Making a bootstrap see the offset charge of a loop of three Josephson junctions

Superconducting islands 1 and 2 and the ground, 0, are joined by the junctions 1–0, 1–2 (area 0.5, flux phase π) and 2–0. A junction of the default area, 1, has capacitance C and Josephson energy 2, in units of e²/2C. A further capacitance C joins 1–2. H = 4(n − g)ᵀc⁻¹(n − g) + V, where c is the capacitance matrix in units of C, nⱼ = −i ∂/∂φⱼ counts Cooper pairs, with no cut-off, the offset charges are g = (0.4, 0.5), and
  V = −2 cos φ₁ − 2 cos φ₂ + cos(φ₁ − φ₂).
Bound the ground energy E₀.

Bounds, including those on the charging energy, ε and the shift, are rounded outwards (lower ones down, upper ones up). Gaps and percentages come from the printed numbers.

Here c = [2.5, −1.5; −1.5, 2.5], so the charging energy at g = 0 is 2.5n₁² + 3n₁n₂ + 2.5n₂². With the offsets it is 2.5n₁² + 3n₁n₂ + 2.5n₂² − 3.5n₁ − 3.7n₂ + 1.625. With uⱼ = exp(iφⱼ), n − g has the same commutators as n, so squares alone can't prove more than the ground energy at g = 0. But charges are integers, which makes each of these products P nonnegative:
  n₁(n₁ − 1), n₂(n₂ − 1), (n₁ + n₂)(n₁ + n₂ − 1), (n₁ − n₂)(n₁ − n₂ + 1)

Subtracting
  0.6n₁(n₁ − 1) + 1.1n₂(n₂ − 1)
leaves the charging energy 1.9n₁² + 3n₁n₂ + 1.4n₂² − 2.9n₁ − 2.6n₂ + 1.625, which is at least 0.4067 for all real n. Its offset can only raise the energy, so E₀ ≥ 0.4067 + min ε, where ε is the local energy of any exp F under 1.9n₁² + 3n₁n₂ + 1.4n₂² + V. Take
  F = 0.5 cos φ₁ + 0.6 cos φ₂ − 0.2 cos(φ₁ − φ₂)
  ∂₁F = −0.5 sin φ₁ + 0.2 sin(φ₁ − φ₂)
  ∂₂F = −0.6 sin φ₂ − 0.2 sin(φ₁ − φ₂)
  ε = −0.4955 − 1.062 cos φ₁ − 1.12 cos φ₂ + 0.2375 cos 2φ₁ + 0.45 cos(φ₁ + φ₂) + 0.49 cos(φ₁ − φ₂) + 0.252 cos 2φ₂ − 0.04 cos(2φ₁ − φ₂) + 0.012 cos(φ₁ − 2φ₂) + 0.006 cos(2φ₁ − 2φ₂)
A sum of squares proves ε ≥ −1.63, so E₀ ≥ −1.2233. On the charge states (−1, 1), (0, 0), (0, 1), (1, 0), (1, 1),
  H = [3.425, 0.5, −1, 0, 0; 0.5, 1.625, −1, −1, 0; −1, −1, 0.425, 0.5, −1; 0, −1, 0.5, 0.625, −1; 0, 0, −1, −1, 2.425],
and the vector (0.17, 0.63, 1, 0.5, 0.49) gives E₀ ≤ −0.61.

Level L imposes ⟨O†O⟩ ≥ 0 on products of up to L of V's exponentials, or up to L − 1 and one charge, and ⟨O†PO⟩ ≥ 0 on products of up to L − 1. The duals are checked exactly. The gap is the distance to the best upper bound, relative to the shift E₀(g) − E₀(0) ≈ 0.270.

L | free moments | lower bound without P | with P | gap | seconds
1 | 20 | −1.40 | −1.20 | 1.5 | 0.02
2 | 98 | −1.0872 | −0.8377 | 0.15 | 0.3
3 | 248 | −1.069 | −0.810 | 0.048 | 9

A trial state with all |nⱼ| ≤ 15 gives E₀ ≤ −0.797. At g = 0, the last bound without P and a similar trial state put E₀(0) in [−1.069, −1.067], so the shift lies in [0.257, 0.272]. At level 2 the heaviest term with P is about 0.81 O†PO, with P = n₂(n₂ − 1) and O ≈ 1 + 0.2u₁ − 0.2u₂ − 0.1u₂⁻¹ + 0.1u₁⁻¹u₂, rounded to tenths and without any smaller terms.

kept at level 2 (selected cases) | lower bound | part of the full gain
no P | −1.0872 | 0%
only ⟨P⟩ ≥ 0 | −0.9567 | 52.3%
only single islands' P | −0.8377 | 100%
only P = n₁(n₁ − 1) | −0.9599 | 51.0%
only P = n₂(n₂ − 1) | −0.9438 | 57.5%
only P = (n₁ + n₂)(n₁ + n₂ − 1) | −1.0861 | 0.4%
everything | −0.8377 | 100%

The last optimum without P has ⟨n⟩ = g, and its least ⟨P⟩ is ⟨n₂(n₂ − 1)⟩ = −0.13, which no integer charge allows.

As the first offset varies:

g₁ | E₀, from level 2 and a trial state
0 | [−0.925, −0.897]
0.1 | [−0.923, −0.890]
0.2 | [−0.908, −0.869]
0.3 | [−0.877, −0.836]